Deep tunnelling of SiD₃ in 2-silylpyridine

The SiD₃ group of 2-silylpyridine (SMILES [SiH3]c1ccccn1) turns about its Si–C bond. In cm⁻¹, on 2π-periodic functions,

H = −1.61 d²/dφ² + V, V = 355(1 − cos 3φ)/2 + 6(1 − cos 6φ)/2.

V was fitted to MP2/def2-TZVP energies along a relaxed scan, and F = 1.61 comes from the reduced moment of inertia; the rounded numbers define H.

The ground state, of energy E₀, has period 2π/3. The lowest level whose state gains a phase exp(2πi/3) over that angle lies higher by δ. Bound δ without subtracting two energies. All claims are about this model, not about experiment.

Bounds on E₀, δ and the integrals M and R are rounded outwards (lower ones down, upper ones up), but the tabulated q± and ψ± to the nearest. Ratios, percentages and bounds on δ come from the printed numbers.

Put θ = 3φ, let ψ be the ground state, and write M = ∫ψ² dθ and R = ∫ψ⁻² dθ over one period. Write the other state as fψ, with f(θ + 2π) = exp(2πi/3)f(θ). Then δ = min 14.49∫ψ²|f′|²/∫ψ²|f|². Over any period f changes by √3|f|, so by Cauchy–Schwarz 3|f|² ≤ R∫ψ²|f′|², and δ ≥ 43.47/(MR). Since 4·6 < 355, V rises all the way from θ = 0 to π, and ψ falls. Now try f = 1 + (exp(2πi/3) − 1)t, with t(θ) = R⁻¹∫₀^θ ψ⁻². It has |f|² = 1 − 3t(1 − t), and ψ²t ≤ θ/R up to π, so ∫ψ²|f|² ≥ M − 3π²/R and δ ≤ 43.47/(MR − 3π²).

A rough E₀ is enough. With c = cos θ, exp(2.42c) has local energy 98.64076 − 142.4342c + 78.85924c² ≥ 34.3, which is Barta's lower bound. The state cos^10(θ/2) has ⟨c⟩ = 10/11 and energy 14.49·10²/76 + 355/22 + 6·21/(11·12) ≈ 19.07 + 16.14 + 0.95. So 34.3 ≤ E₀ ≤ 36.2.

Start at the barrier top with ψ = 1, ψ′ = 0, and follow ψ″ = qψ, q = (V − E₀)/14.49, into the well. By Sturm's comparison a larger q makes ψ larger. On 8 steps of 22.5°, use q₊ = (max V − 34.3)/14.49 or q₋ = (min V − 36.2)/14.49, with values of ψ± at each step's end:

θ | V | q₋ | q₊ | ψ₋ | ψ₊
180° to 157.5° | 355.0 to 342.4 | 21.13 | 22.13 | 3.12 | 3.25
157.5° to 135° | 342.4 to 306.0 | 18.62 | 21.26 | 17.1 | 19.6
135° to 112.5° | 306.0 to 250.5 | 14.79 | 18.75 | 81.8 | 111
112.5° to 90° | 250.5 to 183.5 | 10.17 | 14.92 | 314 | 534
90° to 67.5° | 183.5 to 114.7 | 5.417 | 10.30 | 912 | 2060
67.5° to 45° | 114.7 to 55.0 | 1.297 | 5.548 | 1910 | 6050
45° to 22.5° | 55.0 to 14.4 | −1.505 | 1.428 | 2810 | 12800
22.5° to 0° | 14.4 to 0.0 | −2.498 | −1.374 | held | 19100

The first entries are cosh(4.597π/8) and cosh(4.705π/8). ψ₋ is held constant from the step on which it would turn down, since the true ψ keeps rising. Integrating exactly, M ≤ 2∫ψ₊² ≤ 2.95×10⁸ and R ≤ 2∫ψ₋⁻² ≤ 0.436, which already proves δ ≥ 3.37×10⁻⁷ cm⁻¹. The table refines the steps, and its starred rows use 35.957 ≤ E₀ ≤ 35.959, from 11 plane waves and a Schur complement.

steps | M | R | δ | upper/lower | time
8 | [1.26×10⁷, 2.95×10⁸] | [0.425, 0.436] | [3.37×10⁻⁷, 8.12×10⁻⁶] | 24 | 2 ms
20 | [3.42×10⁷, 1.28×10⁸] | [0.4257, 0.4293] | [7.91×10⁻⁷, 2.99×10⁻⁶] | 3.8 | 2 ms
100 | [5.60×10⁷, 8.00×10⁷] | [0.4262, 0.4279] | [1.26×10⁻⁶, 1.83×10⁻⁶] | 1.45 | 7 ms
500 | [6.17×10⁷, 7.28×10⁷] | [0.4263, 0.4278] | [1.39×10⁻⁶, 1.66×10⁻⁶] | 1.19 | 40 ms
2500 | [6.29×10⁷, 7.14×10⁷] | [0.4263, 0.4277] | [1.42×10⁻⁶, 1.63×10⁻⁶] | 1.15 | 200 ms
2500* | [6.388×10⁷, 6.452×10⁷] | [0.427503, 0.427520] | [1.575×10⁻⁶, 1.592×10⁻⁶] | 1.011 | 200 ms
20000* | [6.4158×10⁷, 6.4244×10⁷] | [0.4275096, 0.4275130] | [1.5827×10⁻⁶, 1.5849×10⁻⁶] | 1.0014 | 1.5 s

At 2500 steps the rough E₀ accounts for 92% of ln(upper/lower). In the end E₀ is known to 0.002 cm⁻¹ and δ to 2.2×10⁻⁹, or 0.14% of itself; subtraction would need both levels to 11 digits (uncertified, it gives 1.5838×10⁻⁶). Half a tunnelling period of the SiD₃ group in 2-silylpyridine is about 1.1×10⁻⁵ s. Mathieu's deep-well formula 86.94·√(2/π)·s^(3/4)·exp(−4√s), with s = 355/14.49 ≈ 24.4997 and the term 6(1 − cos 6φ)/2 ignored, gives 1.93×10⁻⁶, or 1.22 times the lower bound.

Gaps and ratios use the printed bounds unless stated. Intermediate decimals and uncertified values are each rounded from full precision. The final bounds are the row with 20000 steps, and the worked staircase is the first row.